A spin-4 Bose gas with collision energies 5, 1, 0, 3, 9: bounds for all particle numbers

N bosons of spin f = 4 share one spatial mode, so each has 9 states. With n_F the number of pairs of total spin F = 0, 2, 4, 6, 8,
H = 5 n₀ + n₂ + 3 n₆ + 9 n₈.
Bound the ground-state energy E_N for every N, and the energy per pair e = lim 2E_N/N².

Bounds are rounded outwards (lower ones down, upper ones up). Pair fractions are rounded to sum to 1.

The energy per pair is linear in the fractions x_F of pairs with each F, and any condensate bounds it from above. In one Zeeman state the x_F are squared Clebsch–Gordan coefficients, and the energies are about 9 for |4⟩, 6.2 for |3⟩, 4.641 for |2⟩, 4.377 for |1⟩ and 4.732 for |0⟩. The lowest has x = (0, 50/231, 180/1001, 7/33, 56/143). Among all superpositions of two Zeeman states, the following have the two lowest interior minima. The state √p |4⟩ + √(1 − p) |−2⟩ has 9 p² + (3318/715) (1 − p)² + (782/429) p(1 − p), which is at most 3.464 at p = 0.316. The state √p |4⟩ + √(1 − p) |−1⟩ has 9 p² + (1195/273) (1 − p)² + (482/143) p(1 − p), which is at most 3.654 at p = 0.269. Varying all 9 amplitudes gives e ≤ 3.437, with x ≈ (0, 0.0462, 0.4262, 0.2263, 0.3013).

For k = 1, …, 8, the rank-k multipole's square, N + 2 Σ R_k(F) n_F with the 6j symbol R_k(F) = 9{4 4 F; 4 4 k}, isn't negative. So G_k = Σ R_k(F) x_F ≥ −1/(N − 1), which tends to 0. Minimizing over the x_F under such conditions bounds e from below. Start from e ≥ 0 at x₄ = 1, and each time impose the violated one that gains most. Bounds come from the unrounded minima.
1. G₁ = (−20 x₀ − 17 x₂ − 10 x₄ + x₆ + 16 x₈)/20 is −0.5 there. Imposing G₁ ≥ 0 gives e ≥ 2.727, at x₄ = 1/11 and x₆ = 10/11. In its place, G₄ (which was −0.23) would give 0.945, G₅ (which was −0.29) would give 0.401 and G₂ (which was −0.15) would give 0.206.
2. G₂ = (1540 x₀ + 883 x₂ − 230 x₄ − 791 x₆ + 784 x₈)/1540 is −37/77 there. Imposing G₂ ≥ 0 gives e ≥ 3.331, at x₄ = 224/429, x₆ = 16/99 and x₈ = 37/117. In its place, G₃ (which was −0.097) would give 2.874.
3. G₅ = (−572 x₀ + 247 x₂ − 166 x₄ + 241 x₆ + 16 x₈)/572 is −0.0746 there. Imposing G₅ ≥ 0 gives e ≥ 3.436, at x₂ ≈ 0.046, x₄ ≈ 0.426, x₆ ≈ 0.226 and x₈ ≈ 0.302. In its place, G₄ (which was −0.033) would give 3.423.
All 8 now hold. As Σ x_F = 1,
5 x₀ + x₂ + 3 x₆ + 9 x₈ = 154813/45045 + (1223/231) G₁ + (296/117) G₂ + (149/105) G₅ + (28762/5005) x₀,
so for every N, (154813/45045) N(N − 1) − (416366/45045) N ≤ 2E_N ≤ 3.437 N(N − 1).

Before rounding, the two sides agree within 10⁻⁵, so no condensate beats the best one found by more than that, while the mean over all pair states is 202/45. Unrounded, the best condensate has G₁ ≈ 0, G₂ ≈ 0, G₃ ≈ 0.23, G₄ ≈ 0.0047, G₅ ≈ 0, G₆ ≈ 0.18, G₇ ≈ 0.19, G₈ ≈ 0.067.

At finite N, the bounds on E_N are:
N | ≥ (same certificate) | ≥ (linear program at this N) | ≤ (diagonalization) | ≤ (condensate)
6 | 23.8 | 27.3 | 31.0 | 51.6
8 | 59.2 | 63.0 | 71.5 | 96.3
9 | 82.1 | 85.9 | 93.2 | 123.8
12 | 171.3 | 174.5 | 186.4 | 226.9
16 | 338.4 | 339.3 | 360.0 | 412.5